A two-electron GaN quantum dot in a magnetic field

Two electrons move in a continuous plane with ħω₀ = 2 meV of parabolic confinement and a perpendicular field of 7 T. GaN is modelled by one band with m* = 0.2, dielectric constant 9.5 and |g*| = 2, taking 1 hartree = 27211.4 meV and μ_B = 0.057884 meV/T as exact. Is the ground state a singlet or a triplet?

Bounds on ε, on energies and on the fields at which levels change order are rounded outwards (lower ones down, upper ones up). Percentages come from the printed bounds.

In meV, ½ħω_c = 0.057884 × 7/0.2 = 2.02594, ħω = √(2² + 2.02594²) = 2.84683, and the effective hartree is 27211.4 × 0.2/9.5² = 60.3023. So the relative motion is p² + r²/4 + λ/r with λ = √(60.3023/2.84683) = 4.60242. If λ/r raises its lowest level of angular momentum m by ε, the energy is 2.84683(2 + m + ε) − 2.02594m, less 2 × 0.057884 × 7 = 0.81038 for the triplets of odd m. Only m ≥ 0 can win.

In the free state, Bazley gives ε ≥ min(λ/⟨r⟩, 2), and first order ε ≤ λ⟨r⟩/(2m + 1). The tangent 1/r ≥ 3/2a − r²/2a³ leaves an oscillator.
m | ⟨r⟩ | Bazley | a | tangent | first order
0 | √(π/2) | 2.000 | 2.2 | 3.1380 + 1(√0.1355 − 1), so 2.506 | 5.769
1 | (3/2)√(π/2) | 2.000 | 2.5 | 2.7615 + 2(√0.4109 − 1), so 2.043 | 2.885
2 | (15/8)√(π/2) | 1.958 | 2.8 | 2.4656 + 3(√0.5807 − 1), so 1.751 | 2.164
3 | (35/16)√(π/2) | 1.678 | 3.1 | 2.2270 + 4(√0.6910 − 1), so 1.552 | 1.803
4 | (315/128)√(π/2) | 1.492 | 3.4 | 2.0305 + 5(√0.7658 − 1), so 1.405 | 1.578

Now let f be that state times n powers of r. Rayleigh–Ritz gives upper bounds, and the inner projection λ/r ≥ λ|g⟩⟨g|r|g⟩⁻¹⟨g|, on the functions g = (free Hamiltonian − energy)f, gives lower ones.
m | at λ = 0 | simple bounds | n = 8
0 | 5.694 | [12.827, 22.118] | [14.64373, 14.64374]
1 | 5.704 | [11.520, 13.918] | [12.51136, 12.51137]
2 | 7.335 | [12.909, 13.496] | [12.93121, 12.93122]
3 | 7.346 | [12.122, 12.479] | [12.17972, 12.17973]
4 | 8.977 | [13.224, 13.470] | [13.28411, 13.28412]
The tangent at a = 3.7 puts m = 5 above 12.669 even with the Zeeman term, and rises by about 0.55 for each further m. So the ground state is the m = 3 triplet, with the m = 2 singlet 0.75148 to 0.75150 meV higher. Of the listed m, the simple bounds would leave m = 1 and 3 open.

The first five m have these energies at other fields, where a higher m may lie lower.
B (T) | ħω | λ | m = 0 | m = 1 | m = 2 | m = 3 | m = 4
0 | √(4 + 0²) = 2.000 | 5.491 | [11.115, 11.116] | [11.553, 11.554] | [12.616, 12.617] | [14.009, 14.010] | [15.582, 15.583]
1.75 | √(4 + 0.50649²) = 2.0631 | 5.406 | [11.386, 11.387] | [11.134, 11.135] | [11.935, 11.936] | [12.669, 12.670] | [13.994, 13.995]
3.5 | √(4 + 1.013²) = 2.242 | 5.186 | [12.147, 12.148] | [11.240, 11.241] | [11.855, 11.856] | [12.025, 12.026] | [13.202, 13.203]
10.5 | √(4 + 3.039²) = 3.638 | 4.071 | [17.765, 17.766] | [14.488, 14.489] | [14.862, 14.863] | [13.357, 13.358] | [14.563, 14.564]
14 | √(4 + 4.052²) = 4.519 | 3.653 | [21.101, 21.102] | [16.733, 16.734] | [17.146, 17.147] | [14.977, 14.978] | [16.374, 16.375]
21 | √(4 + 6.0778²) = 6.3984 | 3.070 | [27.878, 27.879] | [21.440, 21.441] | [22.075, 22.076] | [18.711, 18.712] | [20.622, 20.623]

These selected pairs of levels provably change order:
m | n | between (T) | width/upper end | time
0 and 1 | 2 | not resolved | – | –
0 and 1 | 3 | 1.02 and 1.13 | 9.7% | 0.30 s
0 and 1 | 4 | 1.09973 and 1.10039 | 0.060% | 0.21 s
0 and 1 | 6 | 1.10002 and 1.10003 | 0.00091% | 0.19 s
1 and 3 | 8 | 5.81755 and 5.81756 | 0.00017% | 0.23 s